48 bosons on Haldane's sphere at 2l = 14 with Coulomb repulsion

N = 48 bosons share the 15 orbitals of one Landau level on a sphere, a finite shell with l = 7. That is the value 2l = (1/3) N − 2 of the Read–Rezayi ν = 3 state. With n_m the number of pairs of angular momentum 2l − m (m even), and Haldane's pseudopotentials V_m as coefficients,
H = 0.9446 n₀ + 0.367 n₂ + 0.278 n₄ + 0.239 n₆ + 0.2176 n₈ + 0.2052 n₁₀ + 0.1983 n₁₂ + 0.1955 n₁₄.
These are the rounded values for 1/r (in units of e²/εℓ) in the n = 0 Landau level, with r the chord in magnetic lengths ℓ and radius √7. There is no neutralizing background. Bound the ground-state energy E.

Bounds are rounded outwards (lower ones down, upper ones up), and the certificate's constant down. Gaps come from the printed numbers.

The 8 numbers n_m ≥ 0 sum to 1128. Spread evenly over the pair states they give 491.92, the mean energy of all 2.9×10¹³ states. The occupations 6 0 0 0 18 0 0 0 0 0 18 0 0 0 6 of the L_z orbitals give E ≤ 427.68. An unrestricted condensate (0.1 s) gives E ≤ 432.27. Gaps to the best upper bound are given as shares of the 64.24 gained below that mean.

Minimizing ⟨H⟩ over mean n_m, under conditions that every state obeys, bounds E from below. The rank-k density multipole has the square G_k = 48 + 2 Σ R_k(m) n_m ≥ 0, where the 6j symbol in R_k(m) = 15(−1)^m{7 7 14−m; 7 7 k} makes it a polynomial in x = (14 − m)(15 − m)/112 − 1: R₁ = x, R₂ = (336 x² + 3 x − 112)/221.
With G₁ alone, the minimum 313.14 has n₄ ≈ 1116.63 and n₆ = 216/19, where R₁ ≈ −0.018, −0.357 and G₁ = 0. Dually, with rounded multipliers, every V_m ≥ 0.2800 + 0.1149 R₁, and Σ R_k n_m ≥ −24, so E ≥ 1128·0.2800 − 24·0.1149 ≥ 313.08.
With G₁ and G₂ alone, the minimum 347.18 has n₂ ≈ 622.56, n₄ ≈ 241.18 and n₁₄ ≈ 264.27, where R₂ ≈ −0.267, −0.507, 1.000 and G₁ = G₂ = 0. Dually, again with rounded multipliers, every V_m ≥ 0.3129 + 0.1801 R₁ + 0.0627 R₂, so E ≥ 1128·0.3129 − 24·0.2428 ≥ 347.12.
With G₁, …, G₃ alone, the minimum 398.22 has n₀ ≈ 103.83, n₂ ≈ 518.30, n₈ ≈ 494.12 and n₁₀ ≈ 11.74, where R₃ ≈ 0.446, −0.461, 0.345, −0.137 and G₁ = G₂ = G₃ = 0.
With G₁, …, G₄ alone, the minimum 410.86 has n₀ ≈ 134.95, n₂ ≈ 417.06, n₆ ≈ 322.88, n₈ ≈ 166.65 and n₁₄ ≈ 86.46, where R₄ ≈ 0.258, −0.180, 0.004, −0.431, 1.000 and G₁ = G₂ = G₃ = G₄ = 0.
Each row gives the bound, and the multipole that its minimum violates most, both from unrounded n_m.
conditions | E ≥ | gap | worst multipole | time
G_k, k ≤ 1 | 313.14 | 178% | G₂ = −1090 | <1 ms
G_k, k ≤ 2 | 347.18 | 125% | G₃ = −1053 | <1 ms
G_k, k ≤ 3 | 398.22 | 46% | G₄ = −515 | <1 ms
G_k, k ≤ 4 | 410.86 | 26% | G₉ = −130 | <1 ms
G_k, k ≤ 5 | 411.42 | 25% | all ≥ 0 | <1 ms
Onsager's choice, subtracting the potential's own multipole expansion, gives 403.98 (gap 37%).

A rounded certificate for the full linear program subtracts
0.171 G₁ + 0.13 G₂ + 0.078 G₃ + 0.032 G₄ + 0.007 G₅
from H, leaving the constant −20.064000 and pair energies ≥ 0.382177. So E ≥ 1128·0.382177 − 20.064000 ≥ 411.03. The best trial state's excess of 16.65 over that sits, by unrounded values, in G₁ (33%), G₂ (29%), G₃ (17%), G₄ (10%), n₄ (5%) and G₅ (3%), with the other 3% in smaller terms. The unrounded certificate, which isn't printed, proves the stronger 411.42.

In all, 411.42 ≤ E ≤ 427.68, with the lower bound from the unrounded certificate.

The mean n_m at each optimum, and the structure factor from all the unrounded n_m (uncertified):
m | x | spread evenly | linear program | best trial
0 | 0.88 | 272.60 | 136.42 | 165.99
2 | 0.39 | 235.00 | 410.47 | 348.43
4 | −0.02 | 197.40 | 0 | 118.00
6 | −0.36 | 159.80 | 374.74 | 200.85
8 | −0.63 | 122.20 | 53.03 | 193.95
10 | −0.82 | 84.60 | 59.89 | 22.05
12 | −0.95 | 47.00 | 93.45 | 30.74
14 | −1.00 | 9.40 | 0 | 48.00
G_k/48 for k = 1, …, 12, linear program: 0, 0, 0, 0, 0, 10.46, 11.66, 0.13, 0.44, 3.03, 8.02, 3.72.
Best trial: 0.66, 0.79, 0.74, 1.14, 1.64, 10.22, 3.08, 6.14, 2.18, 3.49, 2.79, 7.66.

Adding ⟨H⟩ ≤ 427.68 and extremizing each quantity proves that every ground state has 136.41 ≤ ⟨n₀⟩ ≤ 179.55, 190.97 ≤ ⟨n₂⟩ ≤ 430.41, ⟨G₆⟩ ≤ 673.88 and G₁ ≤ 94.9. As L(L + 1) = 56 G₁, its angular momentum is L ≤ 72, out of a possible 336.